TM gap above band 1 of a hexagonal photonic crystal of round rods, with plane group p3

Light in the plane of an infinite crystal obeys −∇²E = (2πν)² εE, for the field perpendicular to the plane, where ν is 1 over the vacuum wavelength. The cell is spanned by two unit vectors 120° apart. With centres in fractional coordinates, ε = 12 in a disc of radius 0.09 centred at (1/3, 2/3); ε = 12 in discs of radius 0.12 centred at (1/2, 0.4), (0.6, 0.1) and (0.9, 1/2); and ε = 1 elsewhere. Bound max ν₁(k) and min ν₂(k) over the Brillouin zone.

Bounds, including that on |k|, are rounded outwards (lower ones down, upper ones up). So are the percentages that bound gap/midgap, which come from the printed bounds on ν.

Wave vectors are listed in the reciprocal basis, so exp(2πi G·r) is periodic for integers G = (h, j), and |G|² = (4/3)[h² + hj + j²]. The discs fill f = π×0.09²/(√3/2) ≈ 0.02938 and 3×π×0.12²/(√3/2) ≈ 0.1567 of the cell. So ε has mean 3.047 and Fourier coefficients 11 × Σ f F S, where F = 2J₁(x)/x at x = 2π|G| × radius, and S is the mean of exp(−2πi G·r) over the centres. These are the first few, with each entry calculated from unrounded values:

G | G² | x | F | S | coefficient
(1, 0) | 4/3 | 0.65, 0.87 | 0.948, 0.908 | −0.5 − 0.866i, −0.333 + 0.392i | −0.675 + 0.348i
(1, 1) | 4 | 1.13, 1.51 | 0.848, 0.741 | 1, −0.103 + 0.317i | 0.143 + 0.405i
(2, 0) | 16/3 | 1.31, 1.74 | 0.801, 0.666 | −0.5 + 0.866i, 0.539 | 0.490 + 0.224i
(1, 2) | 28/3 | 1.73, 2.30 | 0.671, 0.468 | −0.5 + 0.866i, 0.270 + 0.196i | 0.109 + 0.346i
(2, 1) | 28/3 | 1.73, 2.30 | 0.671, 0.468 | −0.5 − 0.866i, −0.476 − 0.830i | −0.492 − 0.858i
(3, 0) | 12 | 1.96, 2.61 | 0.591, 0.358 | 1, −0.333 + 0.634i | −0.015 + 0.391i
(2, 2) | 16 | 2.26, 3.02 | 0.483, 0.221 | 1, −0.064 + 0.438i | 0.132 + 0.167i

Write [g] for a function's matrix in the kept plane waves. Ritz's method, with [ε], gives upper bounds. By Cauchy–Schwarz, multiplication by a positive g is at least the operator that is [1/g]⁻¹ on those waves and 0 on the rest. Apply that to g = c − ε, with a constant c > 12. The omitted waves then decouple and see ε = c. So replacing [ε] by c − [1/g]⁻¹ gives lower bounds, so long as each omitted wave has |k + G|² ≥ cν².

For example, at k = (1/2, 0) keep the two waves with |k + G|² = 1/3, the next having 1. The better standing wave puts 0.1861 + 0.0690 of its square in the discs, so ν₁² ≤ (1/3)/(0.2551×12 + 0.7449×1), or ν₁ ≤ 0.296. For ν = 0.231, c ≈ 18.74, and the replacement's larger eigenvalue is c − 1/(0.2551×0.14837 + 0.7449×0.056370) ≈ 6.215, at most |k|²/ν² ≈ 6.247. So ν₁ ≥ 0.231 there.

Symmetry and time reversal leave 1/6 of the zone, a triangle with corners Γ = (0, 0), K′ = (2/3, −1/3) and K = (1/3, 1/3). There |k| ≤ 0.667, so c = (least omitted |G| − 0.667)²/0.52², rounded down, serves up to ν = 0.52. Where a coarse search puts the edges:

waves | next G² | c | ν₁ at K′ | ν₂ at M = (1/2, 0) | time
13 | 16/3 | 9.97 | ≤ 0.314, no lower bound | ≤ 0.354, no lower bound | 4 ms
43 | 52/3 | 45.2 | [0.3006, 0.3072] | [0.3374, 0.3449] | 14 ms
121 | 48 | 144 | [0.3054, 0.3066] | [0.3427, 0.3440] | 83 ms
349 | 388/3 | 423 | [0.30628, 0.30651] | [0.34361, 0.34385] | 0.9 s

With 349 waves, the symmetry points and corners have:

k | vacuum ν² | ν₁ | ν₂
Γ | 0, 4/3 (×6) | [0.000, 0.001] | [0.487, 0.489]
M = (1/2, 0) | 1/3 (×2) | [0.281, 0.282] | [0.343, 0.344]
K′ | 4/9 (×3) | [0.306, 0.307] | [0.355, 0.356]

The quadratic form is convex in k. So on a triangle, the top Ritz value in the centre's lowest state is greatest at a corner, and bounds ν₁ from above. Five triangles give ν₁ ≤ 0.3424:

corners | its ν there
Γ, (1/3, −1/6), (1/6, 1/6) | 0.0147, 0.1883, 0.1883
(1/6, 1/6), (1/3, −1/6), (1/3, 1/12) | 0.1861, 0.1862, 0.2426
(1/6, 1/6), (1/3, 1/12), (1/4, 1/4) | 0.1887, 0.2400, 0.2690
(1/4, 1/4), (1/3, 1/12), K | 0.2675, 0.2465, 0.3320
(1/3, −1/6), K′, K | 0.2040, 0.3409, 0.3424

For ν₂, take the lower-bound form, replace it by its tangent in k at the centre, and add a large penalty, of rank one, on its own lowest state there. The least eigenvalue is then at most ν₂², and concave in k, so it's least at a corner. Five triangles give ν₂ ≥ 0.3090:

corners | its ν there
Γ, (1/3, −1/6), (1/6, 1/6) | 0.4821, 0.4103, 0.4103
(1/6, 1/6), (1/3, −1/6), (1/3, 1/12) | 0.4141, 0.4095, 0.3769
(1/6, 1/6), (1/3, 1/12), K | 0.4124, 0.3773, 0.3261
(1/3, −1/6), (1/2, 0), K | 0.3930, 0.3270, 0.3090
(1/3, −1/6), K′, (1/2, 0) | 0.4051, 0.3293, 0.3166

Now bisect the worst cell repeatedly, each half keeping its parent's bound if that is better.

triangles | max ν₁ ≤ | min ν₂ ≥ | gap/midgap ≥ | time
1 + 1 | 0.3578 | 0.2801 | not proved | 0.3 s
5 + 5 | 0.3424 | 0.3090 | not proved | 1.5 s
20 + 20 | 0.3095 | 0.3376 | 8.6% | 6.6 s
80 + 80 | 0.3066 | 0.3435 | 11.3% | 32 s
80 + 240 | 0.3066 | 0.3436 | 11.3% | 85 s

So 0.3066 < ν < 0.3436 has no TM mode. Conversely ν₁ ≥ 0.30628 at K′ and ν₂ ≤ 0.34385 at M = (1/2, 0), which encloses both edges and limits the ratio to 11.6%. Before rounding, the cutoff's uncertainty in those two levels makes up nearly all of the enclosures' combined width. Those two Ritz states hold 88% and 77% of their electric energy where ε = 12.

TE modes fill this gap: band 1 runs from 0 at Γ to above 0.503 at K′.

With 151 waves and other sizes:

radius | max ν₁ | min ν₂
0.075, 0.105 | [0.334, 0.336] | [0.373, 0.376]
0.085, 0.115 | [0.314, 0.316] | [0.352, 0.354]
0.095, 0.125 | [0.296, 0.298] | [0.332, 0.335]
0.105, 0.135 | [0.281, 0.283] | [0.315, 0.317]

Raising ε anywhere lowers every frequency, so 0.316 < ν < 0.332 stays free of TM modes even if each radius errs independently by up to 0.005.